Effective mass along ∇x from the ground state's density, in a tetragonal lattice with space group P4₂/nbc

In the infinite continuum, H = −∇² + (∇²√ρ)/√ρ has ground state √ρ, where

ρ = 1 + 0.15 C₁ − 0.6 C₂
C₁ = cos 2x cos z − cos 2y cos z
C₂ = sin 2x cos y sin z + cos x sin 2y sin z

The coordinates are the phases of the reciprocal basis vectors, in which ∇² = ∂x² + ∂y² + 0.75∂z². For small k along ∇x the lowest band is φ|k|². Bound φ = m/m*, which is also a mean-field condensate's superfluid fraction at this density.

Bounds and percentage ranges are rounded outwards (lower limits down, upper ones up). Percentages come from the printed numbers.

For periodic u, the state √ρ exp(iκ(x + u)) has energy κ²J, where J = ⟨ρ|∇(x + u)|²⟩ is a mean over the cell. The best u is exact to order κ², so φ = min J. Subdividing the cell proves 0.07 ≤ ρ ≤ 1.93, so φ ≥ 0.07. By Cauchy–Schwarz, any conserved current also gives a lower bound. A uniform one gives φ ≥ 1/⟨1/ρ⟩ ≥ 0.84, and straight streamlines (Leggett) the mean of each line's harmonic mean, φ ≥ 0.87. At fixed x, ρ averages to 1, so no u(x) improves on φ ≤ 1.

Any u has a residual r = ∇·ρ∇(x + u), and correcting it would lower J by exactly ⟨r (−∇·ρ∇)⁻¹ r⟩. Replacing ρ there by its extremes puts the minimum between J − R/0.07 and J − R/1.93, where R = ⟨r (−∇²)⁻¹ r⟩. These 28 waves are needed, with −∇²f = tf:

wave | t | mean square
f₁ = sin 2x cos z | 4.75 | 1/4
f₂ = cos 2x cos y sin z | 5.75 | 1/8
f₃ = sin x sin 2y sin z | 5.75 | 1/8
f₄ = cos x sin y | 2 | 1/4
f₅ = sin 2x | 4 | 1/2
f₆ = cos y sin 2z | 4 | 1/4
f₇ = cos x sin y cos 2z | 5 | 1/8
f₈ = sin 2x cos 2z | 7 | 1/4
f₉ = sin 2x cos 2y | 8 | 1/4
f₁₀ = cos 2x cos y sin 2z | 8 | 1/8
f₁₁ = sin x sin 2y sin 2z | 8 | 1/8
f₁₂ = cos 3x sin y | 10 | 1/4
f₁₃ = cos x sin 3y | 10 | 1/4
f₁₄ = sin 2x cos 2y cos 2z | 11 | 1/8
f₁₅ = cos 3x sin y cos 2z | 13 | 1/8
f₁₆ = cos x sin 3y cos 2z | 13 | 1/8
f₁₇ = sin 4x | 16 | 1/2
f₁₈ = sin 3x sin 2y sin 2z | 16 | 1/8
f₁₉ = cos 2x cos 3y sin 2z | 16 | 1/8
f₂₀ = cos 3x sin 3y | 18 | 1/4
f₂₁ = sin 4x cos 2z | 19 | 1/4
f₂₂ = sin 4x cos 2y | 20 | 1/4
f₂₃ = cos 4x cos y sin 2z | 20 | 1/8
f₂₄ = sin 2x cos 4y | 20 | 1/4
f₂₅ = sin x sin 4y sin 2z | 20 | 1/8
f₂₆ = cos 3x sin 3y cos 2z | 21 | 1/8
f₂₇ = sin 4x cos 2y cos 2z | 23 | 1/8
f₂₈ = sin 2x cos 4y cos 2z | 23 | 1/8

∇x·∇C₁ = −2 f₁ and ∇x·∇C₂ = 2 f₂ − f₃. So u = 0 has r = −0.3 f₁ − 1.2 f₂ + 0.6 f₃ and R = 0.3²×(1/4)/4.75 + 1.2²×(1/8)/5.75 + 0.6²×(1/8)/5.75 ≈ 0.04387, giving 0.373 ≤ φ ≤ 0.978, which gains nothing from below. Next vary u in f₁, f₂ and f₃.

−∇·(C₁∇f₁) = −2 f₉ − (11/4) f₁₄ + 2 f₁₇ + (19/8) f₂₁
−∇·(C₂∇f₁) = (3/8) f₆ + (7/8) f₁₁ + (15/8) f₁₈ − (19/8) f₂₃
−∇·(C₁∇f₂) = (5/8) f₆ − (9/8) f₁₀ − (17/8) f₁₉ + (21/8) f₂₃
−∇·(C₂∇f₂) = (1/8) f₄ − (5/16) f₇ + (5/8) f₁₂ + (5/8) f₁₃ − (13/16) f₁₅ − (13/16) f₁₆ + f₁₇ + (9/8) f₂₀ − (19/16) f₂₁ + (5/4) f₂₂ − (21/16) f₂₆ − (23/16) f₂₇
−∇·(C₁∇f₃) = −(9/8) f₁₁ + (17/8) f₁₈ − (21/8) f₂₅
−∇·(C₂∇f₃) = (1/8) f₄ + (1/4) f₅ − (5/16) f₇ − (7/16) f₈ − (5/8) f₁₂ + (5/8) f₁₃ + (13/16) f₁₅ − (13/16) f₁₆ − (9/8) f₂₀ − (5/4) f₂₄ + (21/16) f₂₆ + (23/16) f₂₈

With coefficients c₁, c₂ and c₃, J = 1 + 0.15 c₁ + 0.3 c₂ − 0.15 c₃ + 1.1875 c₁² + 0.71875 c₂² + 0.71875 c₃². Near its minimum, u = −0.06 f₁ − 0.21 f₂ + 0.1 f₃ has J ≈ 0.9562 and
r = −0.015 f₁ + 0.0075 f₂ + 0.025 f₃ − 0.00825 f₄ + 0.015 f₅ + 0.0061875 f₆ + 0.020625 f₇ − 0.02625 f₈ − 0.018 f₉ − 0.0354375 f₁₀ − 0.014625 f₁₁ − 0.11625 f₁₂ − 0.04125 f₁₃ − 0.02475 f₁₄ + 0.151125 f₁₅ + 0.053625 f₁₆ − 0.108 f₁₇ − 0.099375 f₁₈ − 0.0669375 f₁₉ − 0.20925 f₂₀ + 0.171 f₂₁ − 0.1575 f₂₂ + 0.1681875 f₂₃ − 0.075 f₂₄ + 0.039375 f₂₅ + 0.244125 f₂₆ + 0.181125 f₂₇ + 0.08625 f₂₈.
Then R ≈ 0.00338 (its largest parts being 18% from f₂₀, 11% from f₂₁ and 11% from f₁₇), so 0.907 ≤ φ ≤ 0.955. The best u has the symmetry of ∇x·∇ρ, and all such waves up to a cutoff give:

symmetrized waves in u | J ≤ | φ ≥ | φ ≤ | width/(1 − φ) | time
9 with t ≤ 5.75 | 0.957 | 0.908 | 0.955 | 97% | 0.9 ms
22 with t ≤ 10.75 | 0.956 | 0.912 | 0.955 | 89% | 0.8 ms
51 with t ≤ 19.75 | 0.954 | 0.932 | 0.953 | 43% | 1 ms
113 with t ≤ 32 | 0.9521 | 0.9471 | 0.9519 | 9.9% | 3 ms
251 with t ≤ 55.75 | 0.9517 | 0.9504 | 0.9516 | 2.5% | 8 ms
445 with t ≤ 81.75 | 0.95151 | 0.95110 | 0.95149 | 0.80% | 14 ms

So 1.05098 ≤ m*/m ≤ 1.05142. The table's percentages take 1 − φ as 0.04851. Second order in ρ − 1 gives 1 − 0.04387, which is provably too high, by 9.5% to 11% of 1 − φ. Along ∇z, φ lies in [0.9854, 0.9856], so that direction is lighter.

Changing the modulation gives:

ρ | second order | certified φ
1 + 0.075 C₁ − 0.3 C₂ | 0.9890 | [0.9888, 0.9889]
1 − 0.6 C₂ | 0.9609 | [0.9562, 0.9567]
1 + 0.15 C₁ | 0.9953 | [0.9952, 0.9953]